Local-energy lower bounds in the ¹S sector of charges −1, −1, +5/4 with masses 1, 1, 3

Particles 1, 2 and 3 have charges −1, −1, +5/4 and masses 1, 1, 3, and move in continuous space. The first two are identical, with spin ½. With ħ = 1,
H = p₁²/2 + p₂²/2 + p₃²/6 − 1.25/r₁ − 1.25/r₂ + 1/r₁₂,
where r₁ and r₂ are measured from particle 3 and p₃ = −p₁ − p₂.
The ¹S sector has L = 0, even parity and symmetry in the positions of 1 and 2. Its continuum starts at E∞ = −0.5859375, the 1s energy of the pair (1, 3), whose reduced mass is 0.75. Bound the bottom E₁ of its spectrum from below without knowing any higher level, with gaps relative to the binding energy B = E∞ − E₁.

Bounds and the final range are rounded outwards (lower ends down, upper ends up). Gaps come from the printed numbers.

Barta's inequality. Take φ = exp(−S), which needn't be normalizable. Writing ψ = φf gives ⟨H⟩ = ∫ |φ|² Σᵢ|∇ᵢf|²/(2mᵢ) + ⟨Hφ/φ⟩, so E₁ is at least the infimum of the local energy Hφ/φ = V + Σᵢ(ΔᵢS − |∇ᵢS|²)/(2mᵢ). The poles of the potential V cancel if S's slope in each distance is exactly that pair's reduced mass times its attraction, here 0.75 × 1.25 and −0.5 × 1. That gives S₀ ≈ 0.9375r₁ + 0.9375r₂ − 0.5r₁₂ and, with θᵢ the angle at particle i,
Hφ/φ ≈ −1.422 + 0.469 cos θ₁ + 0.469 cos θ₂ − 0.293 cos θ₃.
This is least on a straight line, since a stationary triangle would need all three cosines' coefficients to share a strict sign. With particle 1, 2 or 3 in the middle it is −1.715, −1.715 or −0.191, so E₁ ≥ −1.72. Dropping the repulsion and p₃² gives −1.5625, which is better. From above, 154 Hylleraas terms give E₁ ≤ −0.69368, which sets the scale B ≈ 0.1077.

Cubic corrections. Take S = S₀ + P/(ℓ² + r₁² + r₂²) with ℓ = 4, where the cubic P leaves those slopes unchanged wherever two particles meet. Hφ/φ is concave in P, so the best P solves a convex problem. Its terms were dropped one at a time, always the one least missed on a sample of triangles. The table admits them in the reverse order, and gives the best bound so far:
term added | E₁ ≥ | gap/B
r₁₂² | −1.72 | 9.5
(r₁ + r₂)(r₁r₂ − r₁₂²) | −1.334 | 5.9
(r₁³ + r₂³) | −1.122 | 4.0
r₁₂³ | −1.113 | 3.9
[r₁r₂(r₁ + r₂ − r₁₂) + r₁₂(r₁² + r₂²)/2] | −1.013 | 3.0
(r₁² + r₂²) | −0.982 | 2.7
With all the terms, ℓ = 0.4 gives −1.135, ℓ = 1 gives −1.049 and ℓ = 9 gives −1.145.

Certificates. Clearing denominators turns Hφ/φ − E into a polynomial of degree 11, and its Bernstein coefficients are checked to be nonnegative on boxes of size and shape that cover all triangles, however large. With P's coefficients rounded, which can cost a little,
P = 1.5r₁₂² − 0.26(r₁ + r₂)(r₁r₂ − r₁₂²) proves E₁ ≥ −1.339;
P = 1.9r₁₂² − 0.32(r₁³ + r₂³) − 0.11(r₁ + r₂)(r₁r₂ − r₁₂²) proves E₁ ≥ −1.129;
P = 0.83(r₁² + r₂²) + 1.6r₁₂² − 0.72(r₁³ + r₂³) − 0.38r₁₂³ − 0.57(r₁ + r₂)(r₁r₂ − r₁₂²) + 0.62[r₁r₂(r₁ + r₂ − r₁₂) + r₁₂(r₁² + r₂²)/2] proves E₁ ≥ −0.992. On a few triangles, the local energy of S₀ compares as follows with that for the last P, whose three parts use the unrounded slopes:
r₁, r₂, r₁₂ | Hφ/φ for S₀ | S's three slopes | V | terms linear in S | quadratic term | Hφ/φ
1, 2, 1 | −1.71 | 0.925, 0.742, −0.224 | −0.875 | 1.307 | −1.257 | −0.825
1, 2, 3 | −0.19 | 1.00, 0.862, −0.0281 | −1.54 | 1.82 | −0.83 | −0.55
1, 5, 4 | −1.71 | 0.939, 0.269, 0.140 | −1.25 | 1.34 | −0.65 | −0.56
1, 5, 6 | −0.19 | 1.03, 0.361, 0.0752 | −1.333 | 1.450 | −0.784 | −0.667
3, 4, 5 | −0.77 | 0.716, 0.467, 0.176 | −0.53 | 0.33 | −0.66 | −0.86
4, 5, 1 | −1.71 | 0.717, 0.472, −0.278 | 0.44 | −0.12 | −0.75 | −0.43

What holds the cubic bound down at ℓ = 4. The dual optimum (uncertified) is a distribution over the triangles where Hφ/φ is least, here with r₁ ≤ r₂. Each row merges nearby triangles and shows the heaviest:
weight | r₁, r₂, r₁₂
49% | 2.51, 2.55, 4.34
32% | 0.857, 0.857, ≈ 0 (flat)
15% | infinitely large, as ≈ 0 : 1.00 : 1.00 (flat)
4% | ≈ 0, 2.15, 2.15 (flat)
< 1% | all others

Higher degrees. Take S = S₀ + P/(ℓ² + r₁² + r₂²)ⁿ, with P of degree 2n + 1 and ℓ from a coarse scan:
n | coefficients | ℓ | E₁ ≥ | gap/B | seconds
1 | 6 | 4 | −0.982 | 2.7 | 0.4
2 | 23 | 2 | −0.7425 | 0.45 | 2
3 | 55 | 2 | −0.70349 | 0.091 | 8
4 | 106 | 2 | −0.69582 | 0.020 | 30
So −0.69582 ≤ E₁ ≤ −0.69368. The binding energy lies between 0.10774 and 0.10989.